36 particles with the logarithmic repulsion −ln r in a periodic 2D cell

36 identical classical particles lie in a periodic cell of area 36, which is a 1 : √2 rectangle. They and their images interact by v(r) = −ln r, in a uniform neutralizing background. Enclose e₀, the least value of the energy per particle e.

Bounds, including those on the frustration, are rounded outwards (lower ones down, upper ones up). Gaps come from the printed bounds.

The edges are 5.045, 7.135, and the wave exp(2πik·x) with indices (n₁ n₂) has k² = q/50.912, where q = 2n₁² + n₂². Take Ewald's split v = s + w with s = ½E₁(πr²), and let a hat denote the Fourier transform. Then e = b + ½ Σ s(r) + ½ Σ m ŵ(k). The first sum is over a particle's partners and images, averaged over particles, and the second over k ≠ 0, with m = |Σ exp(2πik·x)|²/1296. The constant is b = [−ŝ(0) − w(0)]/2 = −0.680486. Both sums are nonnegative, so e₀ ≥ −0.6805.

A Bravais lattice fits if its reciprocal basis has integer indices with determinant ±36. The best found are:
basis | q | first three r (partners) | ½ Σ s | ½ Σ m ŵ | e, at most
(3 6) (5 −2) | 54, 54 | 1.03 (4), 1.189 (2), 1.682 (2) | 0.00970 | 0.01205 | −0.65873
(4 −4) (1 8) | 48, 66 | 0.971 (2), 1.139 (4), 1.784 (4) | 0.01031 | 0.01292 | −0.65725
(4 −4) (2 7) | 48, 57 | 0.971 (2), 1.058 (2), 1.261 (2) | 0.010855 | 0.013648 | −0.65598
(1 7) (5 −1) | 51, 51 | 1.001 (4), 1.373 (2), 1.456 (2) | 0.01111 | 0.01398 | −0.65539
None of 304 numerical descents beats the first.

Following Delsarte and Yudin, move a function g(x) = Σ g_k cos(2πk·x)/36 from the first sum to the second. Both stay nonnegative if g lies below s summed over images and g_k ≥ −ŵ(k), and the bound rises by [g₀ − g(0)]/2. Linear programs find g, and Taylor bounds on boxes prove the inequality. Gaps are relative to the 0.0218 between b and the upper bound. Unused waves have g_k = 0, so their ½ Σ m ŵ is dropped, which is listed for the best trial on the same scale. The relaxed (dual) optimum can give an unused wave an impossible m ≤ −0.002, and the first with k² < 5.5 is named.
q up to | waves | lower bound | gap | dropped | violated | seconds
17 | 36 | −0.6791 | 93% | 55% | m(1 4) = −0.55 | 0.3
34 | 78 | −0.6733 | 67% | 55% | m(0 6) = −0.49 | 0.3
57 | 132 | −0.66860 | 45% | 6.1% | m(6 1) = −0.070 | 0.8
114 | 258 | −0.66036 | 7.5% | under 0.1% | m(0 11) = −0.14 | 0.98
171 | 384 | −0.66012 | 6.4% | under 0.1% | m(6 10) = −0.036 | 1.3
256 | 566 | −0.66011 | 6.3% | under 0.1% | m(9 10) = −0.070 | 2.6
So −0.66011 ≤ e₀ ≤ −0.65873.

Some waves of the best certificate, with m averaged over those related by symmetry (uncertified; 0 means zero within the solvers' tolerance):
indices | number | q | k | ŵ | ŵ + g_k | m, relaxed | m, trial
(0 1) | 2 | 1 | 0.140 | 7.62 | 7.62 | 0 | 0
(1 0) | 2 | 2 | 0.198 | 3.58 | 3.58 | 0 | 0
(1 1) | 4 | 3 | 0.243 | 2.24 | 2.24 | 0 | 0
(3 5) | 4 | 43 | 0.919 | 0.0133 | 0.00339 | 0 | 0
(2 6) | 4 | 44 | 0.930 | 0.0122 | 0.00300 | 0 | 0
(4 4) | 4 | 48 | 0.971 | 0.00873 | 0.00098 | 0 | 0
(0 7) | 2 | 49 | 0.981 | 0.00804 | 0.00015 | 0 | 0
(5 0) | 2 | 50 | 0.991 | 0.00741 | 0.00011 | 0 | 0
(1 7) | 4 | 51 | 1.001 | 0.00683 | 0 | 0.075 | 0
(5 1) | 4 | 51 | 1.001 | 0.00683 | 6.7×10⁻⁵ | 0 | 0
(3 6) | 4 | 54 | 1.030 | 0.00536 | 0 | 0.041 | 0.50
(5 2) | 4 | 54 | 1.030 | 0.00536 | 0 | 0.12 | 0.50
(2 7) | 4 | 57 | 1.058 | 0.00422 | 0 | 0.064 | 0
(4 5) | 4 | 57 | 1.058 | 0.00422 | 0 | 0.42 | 0
(5 3) | 4 | 59 | 1.077 | 0.00360 | 0 | 0.39 | 0
(0 8) | 2 | 64 | 1.121 | 0.00244 | 0 | 0.094 | 0
(1 8) | 4 | 66 | 1.139 | 0.00209 | 0 | 0.32 | 0
(5 4) | 4 | 66 | 1.139 | 0.00209 | 3.8×10⁻⁷ | 0 | 0
(3 7) | 4 | 67 | 1.147 | 0.00194 | 9.8×10⁻⁵ | 0 | 0
(4 6) | 4 | 68 | 1.156 | 0.00179 | 0 | 0.021 | 0
(2 8) | 4 | 72 | 1.189 | 0.00132 | 0.00040 | 0 | 0.50
Over all waves, and from unrounded values, the trial's ½ Σ (ŵ + g_k) m is 39% of the gap, with 29% from (2 8), and its pairs' s − g is the rest.

The infinite triangular crystal has e = −0.660559. This cell provably frustrates it, by between 0.00044 and 0.0019 per particle.